Casimir bounds for Fe₁₂ as a 12-site fragment of the simple cubic lattice

All 12 sites are Fe³⁺ (s = 5/2). H = Σ J Sᵢ·Sⱼ over 17 bonds (model values, cm⁻¹):
J = 30 on 1–3, 1–5, 2–3, 2–6, 3–7, 4–5, 4–6, 5–7, 6–7, 6–8, 6–10, 7–9, 7–11, 8–9, 8–12, 10–11, 10–12
Bound E₀, the lowest of its 2.2×10⁹ energies, by splitting H into solvable pieces.

Bounds are rounded outwards (lower ones down, upper ones up). Gaps, the slack and its shares come from the printed numbers.

If H is a sum of pieces, E₀ is at least the sum of their lowest eigenvalues. S(A) sums the spins on the sites A, so S(A)² = Σ s(s+1) + 2Σ Sᵢ·Sⱼ. Two such spins of sizes a and b, coupled to c (written a ⊗ b → c), have S(A)·S(B) = [c(c+1) − a(a+1) − b(b+1)]/2. Images are under the 8 symmetries generated by (8 10)(9 11), (2 4)(3 5) and (1 12)(2 9)(3 8)(4 11)(5 10)(6 7).

Minimizing each bond, E₀ ≥ −17×30×(5/2)×(5/2 + 1) = −4462.5. That would need S₆·S(2,4,7,8,10) = −5×8.75 = −43.75, below its minimum −33.75.

A star is a site with some of its neighbours. A linear program shares the couplings among stars:
  15 S₆·S(2,4,7,8,10) ≥ −15×(5/2)×(25/2 + 1) = −506.25; likewise S₇·S(3,5,6,9,11)
  15 S₆·S(2,4,8,10) ≥ −15×(5/2)×(10 + 1) = −412.5; likewise S₇·S(3,5,9,11)
  30 S₃·S(1,2) ≥ −30×(5/2)×(5 + 1) = −450; likewise S₅·S(1,4), S₈·S(9,12) and S₁₀·S(11,12)
Pairs in several pieces get their full J: 2×15 = 30 on 2–6, 3–7, 6–7 (and pairs equivalent by symmetry). So E₀ ≥ −2×506.25 − 2×412.5 − 4×450 = −3637.5. Bicliques such as S(1,7)·S(3,5) gain nothing.

Any state's mean energy bounds E₀ from above. A collinear state with 3, 5, 6, 9, 11, 12 down satisfies every bond and gives −17×187.5 = −3187.5. In a coupled state Sᵢ acts as gᵢS(A) (projection theorem), with g = 1 at first. Joining A to B adds the energy K times the product S(A)·S(B), where K = Σ J gᵢgⱼ over the bonds between them:
  Align S(1,2,4,7) to 10: g = 1/4.
  Align S(3,5) to 5: g = 1/2.
  Align S(6,9,11,12) to 10: g = 1/4.
  Align S(8,10) to 5: g = 1/2.
  S(6,9,11,12) with S(8,10), 10 ⊗ 5 → 5: product (30 − 110 − 30)/2 = −55, K = 6×30×(1/4)×(1/2) = 22.5, energy −1237.5; g scales by (110 − 55)/30 = 11/6 and −5/6.
  S(1,2,4,7) with S(3,5), 10 ⊗ 5 → 5: product (30 − 110 − 30)/2 = −55, K = 6×30×(1/4)×(1/2) = 22.5, energy −1237.5; g scales by (110 − 55)/30 = 11/6 and −5/6.
  S(1…5,7) with S(6,8…12), 5 ⊗ 5 → 0: product (0 − 30 − 30)/2 = −30, K = 5×30×(11/24)×(11/24) = 3025/96, energy −945.3125.
So E₀ ≤ −2×1237.5 − 945.3125 = −3420.3125, with S = 0.

method | certified E₀ | relative gap to −3506.0
17 bonds | ≥ −4462.5 | 27%
+ 74 stars | ≥ −3637.5 | 3.8%
+ 6 bicliques | ≥ −3637.5 | 3.8%
+ mixtures of S(A)², S(B)², S(A)·S(B) on pairs, ≤ 6 connected sites, stars or bicliques (<0.1 s) | ≥ −3637.5 | 3.8%
SDP, ⟨O†O⟩ ≥ 0 for O linear in the spins (19 moments, <0.1 s) | ≥ −4462.6 | 27%
SDP, O quadratic (441 moments, 0.3 s) | ≥ −3509.6 | 0.10%
collinear | ≤ −3187.5 | 9.1%
coupled | ≤ −3420.3 | 2.4%
matrix-product state (80 multiplets kept, S = 0, 2 s) | ≤ −3506.0 | 0

Uncertified ⟨Sᵢ·Sⱼ⟩, averaged over images, in the matrix-product state (coupled state in brackets): −7.13 (−6.88) on 1–3, −7.17 (−6.88) on 2–3, −6.79 (−6.30) on 2–6, −6.52 (−6.88) on 3–7, −6.46 (−6.30) on 6–7. The last split's slack, −3506 + 3637.5 = 131.5, divides among its pieces by how far their means in that state (from unrounded correlations) exceed their minima:
piece | mean | minimum | share with images
30 S₃·S(1,2) | −428.9 | −450 | 64%
15 S₆·S(2,4,8,10) | −399.2 | −412.5 | 20%
15 S₆·S(2,4,7,8,10) | −496 | −506.25 | 16%